Quantum Max Cut on a graph with 7 vertices and 10 edges

On 7 qubits, hᵢⱼ = (1 − SWAPᵢⱼ)/2 projects on a singlet. Bound the top eigenvalue λ of Σ hᵢⱼ over the 10 edges 1–2, 2–3, 2–4, 2–5, 3–4, 3–5, 4–5, 4–6, 5–6, 6–7.

Bounds are rounded outwards (lower ones down, upper ones up). Percentages come from the printed bounds, and the share of λ that the matching achieves is rounded down.

Any state's score bounds λ from below. A maximum cut, {1,4,5,7} | {2,3,6}, misses 2–3, 4–5, and scores 8/2 as a product state. Singlets on the matching 2–5, 3–4, 6–7 leave 1/4 on the other edges, and score 3 + 7/4 = 4.75.

From above, a star of d edges has Σh ≤ (d+1)/2, so the positive parts of 2⟨h⟩ − 1 form a fractional matching. Its dual, yᵢ + yⱼ ≥ 1 with y = 1 on {6} and 1/2 on {1…5} (0 elsewhere), gives λ ≤ (10 + 3.5)/2 = 6.75.

Squares of Hermitian operators are nonnegative, and expand by h² = h and {hᵢⱼ, hᵢₖ} = (hᵢⱼ + hᵢₖ − hⱼₖ)/2.
  (7 − 4h₁₂ − 2h₂₃ − 3(h₂₄ + h₂₅))² = 49 − 24h₁₂ − 14h₂₃ − 19.5(h₂₄ + h₂₅) − 4h₁₃ − 6(h₁₄ + h₁₅) − 3(h₃₄ + h₃₅) − 4.5h₄₅, weight 4
  (6 − 3h₂₃ − 4(h₃₄ + h₃₅))² = 36 − 15h₂₃ − 18(h₃₄ + h₃₅) − 6(h₂₄ + h₂₅) − 8h₄₅, weight 3
  (2 − (h₄₆ + h₅₆ + h₆₇))² = 4 − 2(h₄₆ + h₅₆ + h₆₇) − 0.5(h₄₅ + h₄₇ + h₅₇), weight 48
  (3 − 2(h₃₄ + h₃₅ + h₄₅))² = 9 − 6(h₃₄ + h₃₅ + h₄₅), weight 5
The weighted sum is ≥ 0, with constant 4×49 + 3×36 + 48×4 + 5×9 = 541. Dropping non-edges, each coefficient of −h should reach 96:
  1–2: 4×24 = 96
  2–3: 4×14 + 3×15 = 101
  2–4, 2–5: 4×19.5 + 3×6 = 96
  3–4, 3–5: 4×3 + 3×18 + 5×6 = 96
  4–5: 4×4.5 + 3×8 + 48×0.5 + 5×6 = 96
  4–6, 5–6: 48×2 = 96
  6–7: 48×2 = 96
So λ ≤ 541/96 < 5.6355.

Diagonalization certifies 5.36218 ≤ λ ≤ 5.36219. Measured from the lower end, the stars are 26% off and these squares 5.1%. At level k of a hierarchy, a semidefinite program finds the best sum of squares of degree-k polynomials in Paulis or swaps:
  Pauli level 1 (16 moments): λ ≤ 7.0001, 31% off
  swap level 1 (81 moments): λ ≤ 5.4029, 0.76% off
  Pauli level 2 (81 moments): λ ≤ 5.3655, 0.062% off
  swap level 2 (141 moments, 0.7 s): λ ≤ 5.36219, <0.001% off

Uncertified ⟨h⟩ at swap level 1 (in brackets, the top eigenstate), for one edge of each symmetry class: 0.83 (0.85) on 1–2, 0.12 (0.11) on 2–3, 0.52 (0.50) on 2–4, 0.72 (0.73) on 3–4, 0.03 (0.00) on 4–5, 0.60 (0.60) on 4–6, 0.74 (0.75) on 6–7. The relaxation puts 4.028 on the 10 pairs within {3…7}, where a total spin ≥ 1/2 allows (5 − 1)(5 + 3)/8 = 4. That constraint alone gives 5.3983, closing 11% of the gap.

Total spin 7/2 scores 0. For each lower total spin S, the top eigenvalue, and its bound from swap level 1 with ⟨hS²⟩ = S(S+1)⟨h⟩ imposed:
  S = 5/2, irrep [6,1], dimension 7 − 1 = 6: 2.750; bound 2.750
  S = 3/2, irrep [5,2], dimension 21 − 7 = 14: 4.592; bound 4.617
  S = 1/2, irrep [4,3], dimension 35 − 21 = 14: 5.362; bound 5.398
Only S = 1/2 has a bound reaching λ.

By the printed squares alone, the matching achieves 4.75/5.6355 ≥ 84.2% of λ.